Bounds on the spread of a π₁ hole in 2H-1,2,3-triazole

2H-1,2,3-Triazole, C₂H₃N₃, is the planar ring N–NH–N–CH–CH, numbered 1 to 5 in that order. The ring atoms lie on a circle in the yz plane, with z pointing from its centre to N2 and numbers increasing from +z towards +y, and outside bonds are radial. Its bonds, and their symmetric copies, are N1–N2 = 1.32, N3–C4 = 1.32, C4–C5 = 1.43, N–H = 1.01 and C–H = 1.09 Å. Ĥ is the Coulomb Hamiltonian of 6 π electrons (30 more are frozen) in 5 orbitals: π₁² π₂² π₃² of Hartree–Fock (RHF) in cc-pVDZ, and the 2 virtual π combinations closest to the STO-3G space. Its rounded integrals define a finite-basis problem, not the continuum one. Energies are in eV, with totals counted from E(RHF) = −240.788 Eh. The Fock levels are π₁ −17.59 (44% on N2), π₂ −10.69 (38% each on N1 and N3), π₃ −10.33 (35% on N2), π₄ 6.30 (30% each on N1 and N3) and π₅ 8.84 (38% each on C4 and C5). Percentages are uncertified weights of orbitals on atoms and, below, of vectors in excitations i → a of the RHF determinant (only the largest are listed).

ψ is the lowest of 28 ¹A₁ states (in C₂v). An electron is suddenly removed from π₁. Bound the probability F(t) that the ion is left less than t above ψ, from k Lanczos steps on the normalized hole state. Their diagonal and off-diagonal elements a_k and b_k are fixed by its first 2k energy moments (ψ comes from an untimed, verified diagonalization). Bounds are rounded outwards. Widths are taken from the printed bounds; other table entries, intermediate steps and diagnostics use unrounded values.

The π₁ spin orbital has occupation 0.9902, and its hole spreads over 39 ²B₁ states with mean a₁ = 17.757, against Koopmans' 17.59. The variance, b₁² = 4.025², is 27% π₂² → π₄, 25% π₃² → π₄ and 23% π₁ π₃ → π₄. By Cantelli, F(10) ≤ 4.025²/(4.025² + 7.757²) ≈ 0.213 and F(34) ≥ 16.243²/(4.025² + 16.243²) ≈ 0.942.

With a₂ = 23.778 and b₂ = 7.042, the orthonormal polynomials at t = 22 are p₁ = 4.243/4.025 = 1.0542 and p₂ = (−1.778×1.0542 − 4.025)/7.042 = −0.8377. So a line at 22 can hold at most 1/(1 + 1.0542² + 0.8377²) ≈ 0.356. It does so when the Lanczos matrix is extended to 3×3 with the diagonal element 22 − 7.042×1.0542/(−0.8377) ≈ 30.9, which gives the rounded weights 0.6292 at 14.9, 0.3555 at 22 and 0.0152 at 35.5. By the Chebyshev–Markov–Stieltjes inequalities, its weight below t, without and with that line, encloses the true one: F(22) is in [0.629, 0.985]. No gap is needed.

The chain goes on with (a, b) = (34.7, 11.9), (42.0, 13.4), …, and 19 steps take 2 ms. The table bounds F(t), and its last row the most that any cell of a fine partition of the energy axis can hold:
t | k = 1 | k = 2 | k = 4 | k = 8 | k = 16 | k = 19
10 | [0, 0.213] | [0, 0.067] | [0, 0.007] | [0, 0.003] | [0, 0.001] | [0, 0.001]
14 | [0, 0.535] | [0, 0.418] | [0, 0.277] | [0.001, 0.095] | [0.002, 0.003] | [0.002, 0.003]
16 | [0, 0.841] | [0, 0.835] | [0.170, 0.713] | [0.480, 0.632] | [0.607, 0.608] | [0.607, 0.608]
18 | [0.003, 1] | [0.205, 0.926] | [0.459, 0.793] | [0.585, 0.655] | [0.607, 0.608] | [0.607, 0.608]
20 | [0.236, 1] | [0.475, 0.960] | [0.554, 0.907] | [0.601, 0.778] | [0.607, 0.629] | [0.609, 0.619]
22 | [0.526, 1] | [0.629, 0.985] | [0.644, 0.978] | [0.733, 0.959] | [0.898, 0.921] | [0.902, 0.919]
26 | [0.807, 1] | [0.807, 1] | [0.882, 0.995] | [0.928, 0.980] | [0.949, 0.970] | [0.952, 0.969]
34 | [0.942, 1] | [0.977, 1] | [0.983, 1] | [0.990, 1] | [0.994, 0.999] | [0.995, 0.999]
any one line | ≤ 1 | ≤ 0.87 | ≤ 0.67 | ≤ 0.62 | ≤ 0.61 | ≤ 0.61

Diagonalization (uncertified) finds the main lines 0.60 at 14.93 (57% π₁ hole), 0.29 at 20.87 (27% π₁ hole), 0.032 at 23.92 (55% π₂ π₃ → π₅) and 0.013 at 29.85 (37% π₁ π₃ → π₄). By k = 19, at least 39% of the π₁ hole is provably outside its strongest line.

For each hole, the same bounds on F at a window's two ends bound the weight in it:
hole | occupation | a₁ | b₁ | k | heaviest Ritz line | window | weight in it
π₁ | 0.990 | 17.76 | 4.03 | 19 | 0.604 at 14.93 | 13 to 17 | [0.604, 0.605]
π₂ | 0.963 | 11.48 | 3.49 | 18 | 0.921 at 10.53 | 9 to 13 | [0.921, 0.922]
π₃ | 0.979 | 10.77 | 3.37 | 19 | 0.947 at 10.04 | 8 to 12 | [0.946, 0.947]